Boundary terms in a cluster bound for the periodic Anderson model on the two-leg ladder at n = 2

Spin-½ electrons move on an infinite one-dimensional lattice with sites A and B in each cell. Each site i also has a second orbital, labelled i′. Each cell's bonds, with the far end's cell offset in brackets, are of two types:
  α (legs): A–A(1), B–B(1)
  β (rungs): A–B
Each site has three bonds.

  H = −Σ_bonds t T_ij + Σ_sites [U₂ d_i′ + ε′ n_i′ − v T_ii′],

with T_ij = Σ_σ (c†_iσ c_jσ + h.c.), n_i = n_i↑ + n_i↓ and d_i = n_i↑ n_i↓. Here t = 1, U₂ = 4, ε′ = −1 and v = 2. There are n = 2 electrons per site, or 4 per cell, and e is the ground-state energy per site.

Take the cluster A0 B0 A1, with sites numbered 1 to 3 in that order. Sites are named by position, so B1 is site B of cell 1. Which equalities between the means of equivalent operators raise its lower bound on e most, starting from equal weights?

Bounds are rounded outwards (lower ones down, upper ones up). Gaps and percentages come from the printed numbers.

Averaging a ground state over the lattice's symmetries keeps its energy and gives equivalent terms equal means. All sites are equivalent. So if a cluster operator h has the same total coefficient, for each type of term, as one cell of H − μ Σ (n_i + n_i′), then 2e − 4μ = ⟨h⟩, which is at least the lowest level λ of h over all sectors of particle number and Sᶻ. Each bound has its own best μ, and a cluster's means refer to a mixture of the lowest states of h with the right density. The cluster has the bonds α 13, β 12. Equal weights give
  h = −(4/3)(T_11′ + T_22′ + T_33′) − 2 T_13 − T_12 + (8/3)(d_1′ + d_2′ + d_3′) − (2/3)(n_1′ + n_2′ + n_3′) − μ[(2/3)(n_1 + n_1′ + n_2 + n_2′ + n_3 + n_3′)],
and e ≥ −5.0566 at μ ≈ 0.00. The largest sector has 400 states. Some of the means that should agree are (uncertified)
  d_1′ 0.107, d_2′ 0.125, d_3′ 0.111;
  n_1′ 0.923, n_2′ 0.865, n_3′ 0.916;
  T_11′ 1.339, T_22′ 1.822, T_33′ 1.436;
  n_1 1.071, n_2 1.137, n_3 1.089.

Upper bounds come from trial states. Uncorrelated sites, filled at random so as to minimize just the on-site terms, have energy about −4.1970. A Hartree–Fock state with no appreciable local spins and about equal densities on all sites gives e ≤ −4.4163. Matrix-product states of bond dimension 16, 40 and 100 give e ≤ −4.4734, −4.5446 and −4.5485. A gap is the distance from a lower bound to −4.5485, relative to the energy −4.1970 + 4.5485 = 0.3515 gained over the uncorrelated sites.

If operators F and G are equivalent in the lattice, a multiple of F − G may be added to h, and the best one forces ⟨F⟩ = ⟨G⟩. We write S_i for the spin at i, X_ij = Σ_σ (c†_iσ c_jσ + h.c.) n_i,−σ, Y_ij = Σ_σ (c†_iσ c_jσ + h.c.)(n_i,−σ − n_j,−σ)² and S_ij = ½ c†_i σ c_j + h.c. (σ being the Pauli matrices). For the five types of operator whose means disagree most, among simple ones on up to three orbitals, imposing just the most violated relation gives
  Y_22′ − Y_11′, with mean 0.694: e ≥ −4.8958;
  n_1′ T_22′ − n_2′ T_11′, with mean 0.525: e ≥ −5.0162;
  T_22′ − T_11′, with mean 0.483: e ≥ −4.9498;
  n_1 T_22′ − n_2 T_11′, with mean 0.433: e ≥ −5.0324;
  n_3′ T_22′ − n_2′ T_33′, with mean 0.427: e ≥ −5.0325.
Each step below makes such trials and keeps the best, reoptimizing all coefficients. An arrow is a translation, and ~ another symmetry.
step | F | G | their sites | ⟨F⟩, ⟨G⟩ before | both after | lower bound | its rise as a share of the starting gap
1 | Y_22′ | Y_11′ | B0 ~ A0 | 1.741, 1.047 | 1.325 | −4.8958 | 32%
2 | n_2 T_33′ | n_3 T_22′ | B0 A1 ~ A1 B0 | 1.917, 1.689 | 1.794 | −4.8890 | 1.3%
3 | n_1′ T_33′ | n_3′ T_11′ | A0 A1 ~ A1 A0 | 1.495, 1.316 | 1.398 | −4.8835 | 1.1%
4 | n_2 n_2′ | n_1 n_1′ | B0 ~ A0 | 0.793, 0.672 | 0.729 | −4.8758 | 1.5%
5 | T_12′ | T_1′2 | A0 B0 ~ A0 B0 | 0.007, −0.137 | −0.047 | −4.8713 | 0.9%
6 | S_1·S_1′ | S_3·S_3′ | A0 → A1 | −0.294, −0.366 | −0.315 | −4.8543 | 3.3%
7 | X_3′3 | X_2′2 | A1 ~ B0 | 0.719, 0.598 | 0.699 | −4.8443 | 2.0%
8 | n_1 T_22′ | n_2 T_11′ | A0 B0 ~ B0 A0 | 1.800, 1.670 | 1.759 | −4.8395 | 0.9%
9 | S_2′·S_23 | S_3′·S_23 | B0 A1 ~ A1 B0 | 0.110, −0.033 | 0.026 | −4.8380 | 0.3%

At step 7 the largest mismatch, 0.199 between n_3 T_23′ and n_2 T_2′3, would have gained 0.0005, against 0.0100 for the one kept. Steps 1, 2, 3, 4, 5, 6, 7, 8 and 9 bring in operators that h did not contain. Rounded to three decimals, the final certificate, at μ = 0.395, adds to h
  0.775(Y_22′ − Y_11′) − 0.013(n_2 T_33′ − n_3 T_22′) + 0.412(n_1′ T_33′ − n_3′ T_11′) + 0.399(n_2 n_2′ − n_1 n_1′) − 0.054(T_12′ − T_1′2) + 1.296(S_1·S_1′ − S_3·S_3′) + 0.403(X_3′3 − X_2′2) + 0.121(n_1 T_22′ − n_2 T_11′) + 0.042(S_2′·S_23 − S_3′·S_23).
With 0, 1, 2, … electrons the lowest levels are about 0.00, −3.26, −7.25, −9.24, −11.03, −11.257, −11.256, −11.256, −11.18, −9.98, −6.75, −2.67, 0.84. The proved minimum gives e ≥ [−11.2569 + 0.395 × 4]/2 ≥ −4.8385. A separate certificate, not shown, has less rounded coefficients, and its own minimum over all particle numbers gives −4.8380.

Optimizing the weights of H's terms imposes 8 relations and gives −4.8244. Whole families (on any orbitals, primed or not), with P_ij = c†_i↑ c†_i↓ c_j↓ c_j↑ + h.c. and R_kij = c†_k↑ c†_k↓ (c_i↓ c_j↑ + c_j↓ c_i↑) + h.c., add to that:
family | more relations | lower bound | share of that gap closed
+ n_k S_i·S_j | 18 | −4.8170 | 2.7%
+ X_ij | 16 | −4.8171 | 2.6%
+ d_k S_i·S_j | 18 | −4.8176 | 2.5%
+ S_k·S_ij | 18 | −4.8178 | 2.4%
+ S_i·S_j | 5 | −4.8178 | 2.4%
+ d_k T_ij | 18 | −4.8199 | 1.6%
+ n_i d_j | 16 | −4.8210 | 1.2%
+ Y_ij | 5 | −4.8213 | 1.1%
+ n_i n_j | 5 | −4.8219 | 0.9%
+ P_ij | 5 | −4.8224 | 0.7%
+ n_k T_ij | 18 | −4.8224 | 0.7%
+ n_k n_i n_j | 6 | −4.8225 | 0.7%
+ d_i | 2 | −4.8228 | 0.6%
+ d_i d_j | 5 | −4.8231 | 0.5%
+ R_kij | 18 | −4.8232 | 0.4%
+ T_ij | 3 | −4.8241 | 0.1%
+ the families on up to two orbitals together | 62 | −4.8108 | 4.9%
The first eight families' largest mismatches at the optimized weights are n_2 S_1·S_1′ −0.356 against n_1 S_2·S_2′ −0.479; X_21′ 0.123 against X_12′ 0.023; d_2 S_1·S_1′ −0.062 against d_1 S_2·S_2′ −0.120; S_2′·S_1′2 0.230 against S_1′·S_12′ 0.149; S_1·S_1′ −0.322 against S_2·S_2′ −0.428; d_1 T_22′ 0.446 against d_2 T_11′ 0.329; n_2 d_1 0.293 against n_1 d_2 0.221; Y_22′ 1.491 against Y_11′ 1.374.
The last row took 7 s from a warm start, and the nine chosen relations reach 89% of its gain over their starting point.

The gap 0.2623 of the best bound splits among the terms of H by the difference of their uncertified means:
term | coefficient per site | mean in the bound | in the best trial state | part of the gap
d_i′ | 4 | 0.11699 | 0.12535 | 0.0334
n_i′ | −1 | 0.88220 | 0.87292 | 0.0093
T_ii′ | −2 | 1.61085 | 1.76061 | −0.2995
T_ij on α bonds | −1 | 0.93755 | 0.44104 | 0.4965
T_ij on β bonds | −0.5 | 0.47455 | 0.42956 | 0.0225
These approximate parts add up to 0.2622.

Result: −4.8108 ≤ e ≤ −4.5485, a gap of 75%. The lower bound comes from adding the families on up to two orbitals together, by a separate certificate that is not shown. The best mean-field energy found, −4.4163, is too high by 0.1322 to 0.3945.